Choosing moments to bound the energy of a C₁₂H₁₀ hydrocarbon with two pentagons in the Pariser–Parr–Pople model

The molecule is C₁₂H₁₀, with the SMILES C=C1C=CC(=C)C1=C1C=CC=C1. Its 12 carbons, numbered in that order, have one π orbital each, and the 13 bonds are 1–2–3–4–5–6, 7–8–9–10–11–12, 2–7, 5–7 and 8–12. The Hamiltonian is H = −Σ tᵢⱼhᵢⱼ + U Σ nᵢ↑nᵢ↓ + Σ Vᵢⱼ(nᵢ − 1)(nⱼ − 1), where hᵢⱼ = Σσ (c†ᵢσ cⱼσ + h.c.) hops along a bond. The hopping tᵢⱼ is 2.6 eV on 1–2, 3–4, 5–6, 7–8, 9–10 and 11–12, and 2.2 eV on the other bonds, with U = 11.13 eV. The geometry is idealized as flat, with bonds of 1.4 Å, regular rings and radial bonds from the rings; 2–7–8–9 is trans. The last sum has each pair of atoms once. At r Å apart, Vᵢⱼ is the Mataga–Nishimoto form U/(1 + Ur/14.4) rounded to 0.01 eV, which at the shortest distances gives 5.35 eV at 1.40 Å, 4.05 eV at 2.265 Å and 3.80 eV at 2.495 Å.

E₀ is the lowest energy of this finite lattice model with 12 π electrons. Which of 10 families of constraints raise a lower bound on it most?

Bounds are rounded outwards (lower ones down, upper ones up). Unless stated otherwise, gaps and percentages come from the printed numbers.

The Hückel levels are −5.641, −4.607, −3.062, −2.494, −1.723, −1.289, 0.529, 1.323, 3.488, 3.923, 4.340 and 5.215 eV, so 12 free electrons close a shell below a gap of 1.818 eV, at a total of −37.63 eV. With the interaction, the best determinant found, which breaks spin symmetry with |n↑ − n↓| up to 0.63, gives E₀ ≤ −19.662 eV, and a Lanczos vector of spin 0 over 853,776 determinants gives E₀ ≤ −23.003 eV. Their difference, 3.341 eV, serves as the correlation energy.

A ground state makes the matrix ⟨A†B⟩ positive semidefinite for A, B in any list of operators, and has ⟨A†(Σnᵢ − 12)⟩ = 0, so the least ⟨H⟩ under these conditions is a lower bound. The first list has 1, cᵢσ, nᵢ, nᵢ↑nᵢ↓, cᵢ↑cᵢ↓, the spins Sᵢ and their adjoints. Averaging over spin rotations and the symmetry (1↔6, 2↔5, 3↔4, 9↔12, 10↔11) leaves 261 unknown moments, and the bound is −37.269 eV. No state has the optimal moments found. They make atom 2 empty, single and double with probabilities p₀ = 0.000, p₁ = 1.000 and p₂ = 0.000, for which Cauchy–Schwarz limits √(⟨h₁₂⟩² + ⟨h₂₃⟩² + ⟨h₂₇⟩²) to √(8p₁)(√p₀ + √p₂) = 0.00, yet they have √(1.684² + 0.761² + 0.729²) = 1.99.

At atom 2 the equations of motion are
  [c₂↑, H] = −2.6c₁↑ − 2.2c₃↑ − 2.2c₇↑ + 11.13n₂↓c₂↑ + φc₂↑,
  [n₂↓c₂↑, H] = 11.13n₂↓c₂↑ + φn₂↓c₂↑ − 2.6(n₂↓c₁↑ − S⁻₂c₁↓ + c†₁↓c₂↑c₂↓) − 2.2(n₂↓c₃↑ − S⁻₂c₃↓ + c†₃↓c₂↑c₂↓) − 2.2(n₂↓c₇↑ − S⁻₂c₇↓ + c†₇↓c₂↑c₂↓),
where φ = 5.35(n₁ − 1) + 5.35(n₃ − 1) + 5.35(n₇ − 1) + 4.05(n₄ − 1) + … is the potential of the other atoms.
They suggest some of these 10 candidates, each taken together with adjoints, spin-rotated images and i ↔ j:
- Hubbard operators: nᵢ↓cᵢ↑ on the 12 atoms
- bond hops: c†ᵢσ cⱼσ′ on the 13 bonds
- spin-dressed electrons: Sᶻᵢcⱼ↑ + S⁻ᵢcⱼ↓ on the 13 bonds
- charge-dressed electrons: nᵢcⱼ↑ on the 13 bonds
- assisted hops: Σσ (nᵢ,−σ − ½)c†ᵢσ cⱼσ on the 13 bonds
- spin-dressed Hubbard operators: Sᶻᵢ(nⱼ↓ − ½)cⱼ↑ + S⁻ᵢ(nⱼ↑ − ½)cⱼ↓ on the 13 bonds
- distant spin dressings: Sᶻᵢcₖ↑ + S⁻ᵢcₖ↓ on the 18 pairs i, k two bonds apart
- distant charge dressings: nᵢcₖ↑ on the 18 pairs i, k two bonds apart
- two-site density matrices: ρ ⪰ 0 on the 13 bonds
- three-site density matrices: ρ ⪰ 0 on the 18 connected triples

Each round tries every candidate left. The table gives the share of the remaining gap that it closes, and the best is kept. A row ends when its family is kept. We stop after six rounds. Figures for sets whose bounds aren't printed use unrounded values.

candidate | round 1 | round 2 | round 3 | round 4 | round 5 | round 6
Hubbard operators | 75% | 30% | 36% | 26%
bond hops | 78%
spin-dressed electrons | 0% | 36%
charge-dressed electrons | 54% | 6% | 15% | 10% | 26%
assisted hops | 42% | 10% | 24% | 17% | 12% | 8%
spin-dressed Hubbard operators | 0% | 0% | 4% | 16% | 17% | 14%
distant spin dressings | 0% | 1% | 3% | 12% | 20% | 28%
distant charge dressings | 5% | <0.1% | 2% | 8% | 20% | 27%
two-site density matrices | 35% | 2% | 10% | 0% | 0% | 0%
three-site density matrices | 64% | 15% | 37%

round | added | moments | largest block | seconds for the kept set | E₀ ≥ | gap/correlation energy
1 | bond hops | 634 | 28 | 0.3 | −26.110 | 93%
2 | spin-dressed electrons | 897 | 28 | 0.5 | −24.995 | 60%
3 | three-site density matrices | 1431 | 28 | 1.4 | −24.250 | 37%
4 | Hubbard operators | 1578 | 28 | 1.7 | −23.931 | 28%
5 | charge-dressed electrons | 2129 | 42 | 3.5 | −23.686 | 20%
6 | distant spin dressings | 3375 | 60 | 11 | −23.497 | 15%

The spin-dressed electrons work together with the bond hops: they raise the bound by under 0.001 eV in round 1, but by 1.115 eV in round 2. Once the bond hops are in, the gain from Hubbard operators falls from 10.750 eV to 0.945 eV. Leaving one family out of the final set multiplies its gap by 1.97 (bond hops), 1.84 (spin-dressed electrons), 1.18 (three-site density matrices), 1.83 (Hubbard operators), 1.50 (charge-dressed electrons) and 1.38 (distant spin dressings).

Here are some uncertified moments of the optima found, beside the symmetry-averaged trial state's. Some spin correlations are left out.

moment | round 1 | round 2 | round 6 | trial state
⟨n₁⟩ | 0.988 | 0.973 | 0.978 | 0.980
⟨n₂⟩ | 0.999 | 0.997 | 0.999 | 1.000
⟨n₃⟩ | 1.000 | 1.008 | 1.004 | 1.005
⟨n₇⟩ | 0.984 | 0.966 | 0.967 | 0.962
⟨n₈⟩ | 1.004 | 0.994 | 0.986 | 0.983
⟨n₁↑n₁↓⟩ | 0.106 | 0.099 | 0.111 | 0.118
⟨n₂↑n₂↓⟩ | 0.151 | 0.149 | 0.164 | 0.163
⟨n₃↑n₃↓⟩ | 0.137 | 0.143 | 0.147 | 0.149
⟨n₇↑n₇↓⟩ | 0.135 | 0.126 | 0.146 | 0.146
⟨n₈↑n₈↓⟩ | 0.146 | 0.140 | 0.155 | 0.157
⟨h₁₂⟩ | 1.404 | 1.431 | 1.493 | 1.559
⟨h₂₃⟩ | 0.899 | 0.803 | 0.681 | 0.622
⟨h₂₇⟩ | 0.932 | 0.813 | 0.702 | 0.618
⟨h₃₄⟩ | 1.445 | 1.484 | 1.538 | 1.581
⟨h₇₈⟩ | 1.162 | 1.225 | 1.339 | 1.426
⟨S₁·S₂⟩ | – | −0.377 | −0.415 | −0.443
⟨S₂·S₃⟩ | – | −0.109 | −0.092 | −0.077
⟨S₂·S₇⟩ | – | −0.099 | −0.091 | −0.072
⟨S₃·S₄⟩ | – | −0.396 | −0.437 | −0.450

The mean occupations per one-electron orbital, each rounded on its own, are:

level | round 1 | round 2 | round 6 | trial state
−5.641 | 1.979 | 1.951 | 1.944 | 1.943
−4.607 | 1.963 | 1.942 | 1.931 | 1.923
−3.062 | 1.996 | 1.912 | 1.885 | 1.877
−2.494 | 1.990 | 1.911 | 1.861 | 1.853
−1.723 | 1.656 | 1.767 | 1.812 | 1.861
−1.289 | 1.836 | 1.814 | 1.715 | 1.725
0.529 | 0.451 | 0.333 | 0.333 | 0.278
1.323 | 0.044 | 0.123 | 0.199 | 0.195
3.488 | 0.040 | 0.068 | 0.098 | 0.117
3.923 | 0.000 | 0.064 | 0.089 | 0.088
4.340 | 0.032 | 0.071 | 0.076 | 0.078
5.215 | 0.012 | 0.043 | 0.058 | 0.063

With the multipliers checked in interval arithmetic, the families kept give −23.497 ≤ E₀ ≤ −23.003 eV.